The ground-state spin of Cr₁₆ as a 16-site fragment of the face-centred cubic lattice

All 16 sites are Cr³⁺ (s = 3/2). H = Σ J Sᵢ·Sⱼ over 32 bonds (model values, cm⁻¹):
J = 20 on 3–6, 4–7, 4–9, 7–9, 8–10, 8–13, 10–13, 11–14
J = 16 on 2–9, 3–8, 6–8, 8–15, 9–11, 9–14
J = 4 on 1–2, 1–4, 2–4, 2–5, 2–7, 4–8, 4–10, 5–7, 7–8, 7–13, 9–10, 9–13, 10–12, 10–15, 12–15, 13–15, 13–16, 15–16
Without diagonalizing, which total spin from 0 to 24 has the least energy E(S)? M is the total Sᶻ.

Bounds are rounded outwards (lower ones down, upper ones up). Differences and the percentage come from the printed bounds.

Lieb–Mattis fails on the loop 1–2–4–1, with its 3 antiferromagnetic bonds. A best collinear state turns 2, 3, 4, 8, 11, 12, 13 down and frustrates 10 bonds, for an energy −738 + 2×216 = −306 and |M| = 3. Others tie with it at |M| = 0 and 6. A matrix-product state certifies E(1) ≤ −517.89. Any sector with a lower bound above that is out.

Split H − 28M into solvable pieces, whose minima add up to a lower bound. S(A) sums the spins on the sites A, and a ⊗ b → c gives the sizes of two spins and of their sum. M′ is a piece's own M:
  (4/3) S₁·S₂ − 4M′ is least at 3/2 ⊗ 3/2 → 2: (4/3)×(−3/4) − 4×2 = −9; likewise S₂·S₅, S₁₂·S₁₅ and S₁₅·S₁₆
  4 S₁·S₄ − 12M′ is least at 3/2 ⊗ 3/2 → 2: 4×(−3/4) − 12×2 = −27; likewise S₅·S₇, S₁₀·S₁₂ and S₁₃·S₁₆
  8 S₂·S₉ is least at 3/2 ⊗ 3/2 → 0: 8×(−15/4) = −30; likewise S₈·S₁₅
  4 S₃·S₆ − 8M′ is least at 3/2 ⊗ 3/2 → 1: 4×(−11/4) − 8×1 = −19; likewise S₁₁·S₁₄
  (8/3) S₂·S(1,5) − 12M′ is least at 3/2 ⊗ 3 → 7/2: (8/3)×0 − 12×(7/2) = −42; likewise S₁₅·S(12,16)
  2 S₈·S(4,13,15) is least at 3/2 ⊗ 9/2 → 3: 2×(−33/4) = −33/2; likewise S₈·S(7,10,15), S₉·S(2,4,13) and S₉·S(2,7,10)
  8 S(3,6,8)² − 20M′ is least at spin 1/2: 8×(3/4) − 20×(1/2) = −4; likewise S(9,11,14)²
  (1/2) S(4,7,8)² is least at spin 1/2: (1/2)×(3/4) = 3/8; likewise S(9,10,13)²
  (13/2) S(4,7,9)² is least at spin 1/2: (13/2)×(3/4) = 39/8; likewise S(8,10,13)²
  (1/2) S(4,8,10)² is least at spin 1/2: (1/2)×(3/4) = 3/8; likewise S(4,9,10)², S(7,8,13)² and S(7,9,13)²
  2 S(2,4,7,9)² − 8M′ is least at spin 1: 2×2 − 8×1 = −4; likewise S(8,10,13,15)²
  2 S(4,13)·S(7,10) − 8M′ is least at 3 ⊗ 3 → 3: 2×(−6) − 8×3 = −36
Bonds in several pieces get their full J: 8/3 + 4/3 = 4 on 1–2; 8 + 4 + 2×2 = 16 on 2–9; 16 + 4 = 20 on 3–6; 13 + 4 + 2 + 1 = 20 on 4–7, 4–9; 2 + 2×1 = 4 on 4–8, 4–10 (and bonds equivalent by symmetry). The pieces' fields total 2×12 + 4 = 28 on 1, 5, 12, 16; 12 + 8 + 2×4 = 28 on 2, 15; 20 + 8 = 28 on 3, 6, 8, 9, 11, 14; 12 + 2×8 = 28 on 4, 7, 10, 13. Subtract the squares' s(s+1) terms, 420. The sum is −4×9 − 4×27 − 2×30 − 2×19 − 2×42 − 4×33/2 − 2×4 + 2×3/8 + 2×39/8 + 4×3/8 − 2×4 − 36 − 420 = −852, so at M = S, E(S) ≥ −852 + 28S. That reaches −517.89 at S ≈ 11.93, and excludes S ≥ 12.

A moment bound minimizes ⟨H⟩ requiring only ⟨O†O⟩ ≥ 0 for spin polynomials O of a given degree, and that S² acts as S(S+1) in the moments used. Optimality adds two facts about a sector's lowest state: ⟨[H, Sᵢ·Sⱼ×Sₖ]⟩ = 0, and ⟨[O, [H, O]]⟩ ≥ 0 for O = Σ c Sᵢ·Sⱼ. Certified bounds on E(S) (costs are for S = 1), with a dash where one wasn't run:
S | multiplets | degree 1 (32 moments, <0.1 s) ≥ | degree 2 (1283, 3 s) ≥ | + optimality (1283, 5 s) ≥ | trial ≤
0 | 8,976,188 | −662.36 | −527.46 | −525.93 | −517.05
1 | 2.6×10⁷ | −660.97 | −528.40 | −526.95 | −517.89
2 | 3.9×10⁷ | −658.15 | −526.66 | −525.20 | −514.35
3 | 4.8×10⁷ | −653.93 | −522.59 | −520.94 | −509.04
4 | 5.1×10⁷ | −648.29 | −516.75 | – | –
5 | 4.9×10⁷ | −641.25 | −509.06 | – | –
6 | 4.3×10⁷ | −632.79 | −499.32 | – | –
7 | 3.6×10⁷ | −622.91 | −487.48 | – | –
8 | 2.8×10⁷ | −611.60 | −473.64 | – | –
9 | 2.0×10⁷ | −598.88 | −457.89 | – | –
10 | 1.3×10⁷ | −584.72 | −440.26 | – | –
11 | 8,370,220 | −569.12 | −420.72 | – | –
The spins not listed are already excluded.

Degree 1 removes none; degree 2 removes S = 4 to 11; optimality removes none. E(1) is enclosed to 9.06 cm⁻¹ (1.7% of 517.89). The bounds don't decide among S = 0 to 3. The trial energy for S = 0 is 0.84 cm⁻¹ above that for 1, and E(0) is enclosed to 8.88.

Uncertified mean ⟨Sᶻᵢ⟩ at M = S = 1 in the last relaxation (trial state in brackets): 0.70 (0.76) on {1,5,12,16}, −0.62 (−0.66) on {2,15}, −0.16 (−0.22) on {3,6,11,14}, −0.25 (−0.26) on {4,7,10,13}, 0.54 (0.58) on {8,9}. Over all sites they add up to M, apart from rounding.